Certifying the spin gap of a 10-site piece of the triangular lattice in the Hubbard model

The sites, with one orbital each, lie on a triangular grid:

 1   2       3
   4   5   6   7
         8   9
      10

The 15 nearest-neighbour bonds are 1–2, 4–5–6–7, 8–9, 1–4, 2–4, 2–5, 3–6, 3–7, 5–8, 6–8, 6–9, 7–9 and 8–10. The Hamiltonian is H = −t Σ hᵢⱼ + U Σ nᵢ↑nᵢ↓, where hᵢⱼ = Σσ (c†ᵢσ cⱼσ + h.c.) hops along a bond. Here t = 1 and U = 6, so energies are in units of t.

For six electrons in this finite lattice model, E(S) is the lowest energy with total spin S. Which spin lies lowest, and by how much?

Bounds are rounded outwards (lower ones down, upper ones up). Gaps and percentages come from the rounded numbers.

The one-electron levels are −3.414, −2.407, −1.145, −0.146, 0, 0.841, 1, 1.419, 1.720 and 2.132, so six free electrons close a shell below a gap of 0.999. Site by site, the frontier orbitals are (0.21, 0.12, 0.44, 0.12, −0.19, 0.08, 0.42, −0.54, −0.03, −0.47) at −1.145 and (0.52, 0.04, −0.09, 0.04, −0.55, −0.22, 0.21, 0.06, 0.35, 0.44) at −0.146.

S | multiplets | free electrons | E(S) ≤ (numerical eigenvector)
0 | 4,950 | −13.93 | −10.730
1 | 6,930 | −12.93 | −10.360
2 | 2,310 | −10.53 | −8.801
3 | 210 | −6.27 | −6.270

The trial states suggest Δ = E(1) − E(0) ≈ 0.370, but a positive lower bound on Δ needs a lower bound on E(1) above −10.730. We minimize ⟨H⟩ over moments for which ⟨A†B⟩ is a positive semidefinite matrix, and verify the dual solution in interval arithmetic. The sector enters as ⟨A†Z⟩ = 0 for Z = Σnᵢ − 6 and the total Sᶻ − S and S⁺, which annihilate a multiplet's top state. Moments are averaged over the symmetry (2↔4). Rung 0 draws A and B from 1, cᵢσ, nᵢ, nᵢ↑nᵢ↓, cᵢ↑cᵢ↓ and the spins Sᵢ, and each later rung adds a family, all together with adjoints, spin-rotated images and i ↔ j.

rung | added | moments | seconds | E(0) ≥ | E(1) ≥ | Δ ≥ | Δ ≤
0 | – | 276 and 505 | 0.2 | −13.932 | −12.932 | −2.202 | 3.572
1 | nᵢ↓cᵢ↑ on the 10 sites | 386 and 725 | 0.5 | −11.499 | −11.084 | −0.354 | 1.139
2 | Sᶻᵢcⱼ↑ + S⁻ᵢcⱼ↓ on the 15 bonds | 989 and 2020 | 4.2 | −10.994 | −10.621 | 0.109 | 0.634
3 | Sᶻᵢcₖ↑ + S⁻ᵢcₖ↓ on the 14 pairs i, k two bonds apart | 1972 and 4267 | 24 | −10.875 | −10.520 | 0.210 | 0.515
4 | Sᵢ×Sⱼ on the 15 bonds | 2043 and 4442 | 32 | −10.875 | −10.520 | 0.210 | 0.515

Rung 2 is the first to prove Δ > 0, and the last bracket is 82% as wide as the expected gap. For the other spins, rung 1 without the condition on S⁺ gives E(S) ≥ −9.488 for all S ≥ 2. So the ground state is a singlet, and these bounds put every other spin at least 0.210 higher. The differences of each rung's two lower bounds, 0.415, 0.373, 0.355 and 0.355 from rung 1 on, are only estimates. At rung 2, a rotation-invariant mixture with only ⟨S²⟩ ≥ 2 has 989 moments and gives E(1) ≥ −10.994, a loss of 0.373. Keeping Sᶻ = 1 but dropping the condition on S⁺ gives −10.621, with no loss at these digits.

Some uncertified moments at rung 4, beside the symmetry-averaged trial states', are:

moment | S = 0, optimum | S = 0, trial | S = 1, optimum | S = 1, trial
⟨Sᶻ₁⟩ | 0.000 | 0.000 | 0.078 | 0.055
⟨Sᶻ₂⟩ | 0.000 | 0.000 | 0.005 | −0.005
⟨Sᶻ₃⟩ | 0.000 | 0.000 | 0.206 | 0.230
⟨Sᶻ₅⟩ | 0.000 | 0.000 | 0.067 | 0.061
⟨Sᶻ₆⟩ | 0.000 | 0.000 | −0.005 | −0.017
⟨Sᶻ₇⟩ | 0.000 | 0.000 | 0.079 | 0.078
⟨Sᶻ₈⟩ | 0.000 | 0.000 | 0.139 | 0.155
⟨Sᶻ₉⟩ | 0.000 | 0.000 | 0.035 | 0.021
⟨h₁₂⟩ | 0.965 | 0.979 | 0.935 | 0.959
⟨h₂₄⟩ | 1.058 | 1.069 | 1.043 | 1.064
⟨h₂₅⟩ | 0.765 | 0.750 | 0.773 | 0.767
⟨h₃₆⟩ | 0.719 | 0.705 | 0.617 | 0.575
⟨h₃₇⟩ | 1.007 | 1.015 | 0.922 | 0.927
⟨h₅₆⟩ | 0.501 | 0.480 | 0.557 | 0.545
⟨h₅₈⟩ | 0.777 | 0.780 | 0.670 | 0.652
⟨h₆₇⟩ | 0.870 | 0.883 | 0.834 | 0.852
electrons per orbital at −1.145 | 1.617 | 1.657 | 1.045 | 0.977
electrons per orbital at −0.146 | 0.193 | 0.105 | 0.411 | 0.332
electrons per orbital at 0.000 | 0.184 | 0.172 | 0.640 | 0.711
electrons per orbital at 0.841 | 0.074 | 0.089 | 0.046 | 0.057

For other values of U the first rungs give these lower bounds on Δ.

U | E(0) ≤ | E(1) ≤ | difference | rung 1 | rung 2
−8 | −28.367 | −23.651 | 4.716 | 3.039 | 3.474
−2 | −16.267 | −14.827 | 1.440 | 1.131 | 1.255
1 | −13.074 | −12.228 | 0.846 | 0.779 | 0.816
2 | −12.387 | −11.682 | 0.705 | 0.500 | 0.618
4 | −11.390 | −10.895 | 0.495 | 0.004 | 0.308
8 | −10.273 | −9.979 | 0.294 | −0.613 | −0.025
16 | −9.347 | −9.185 | 0.162 | −1.169 | −0.285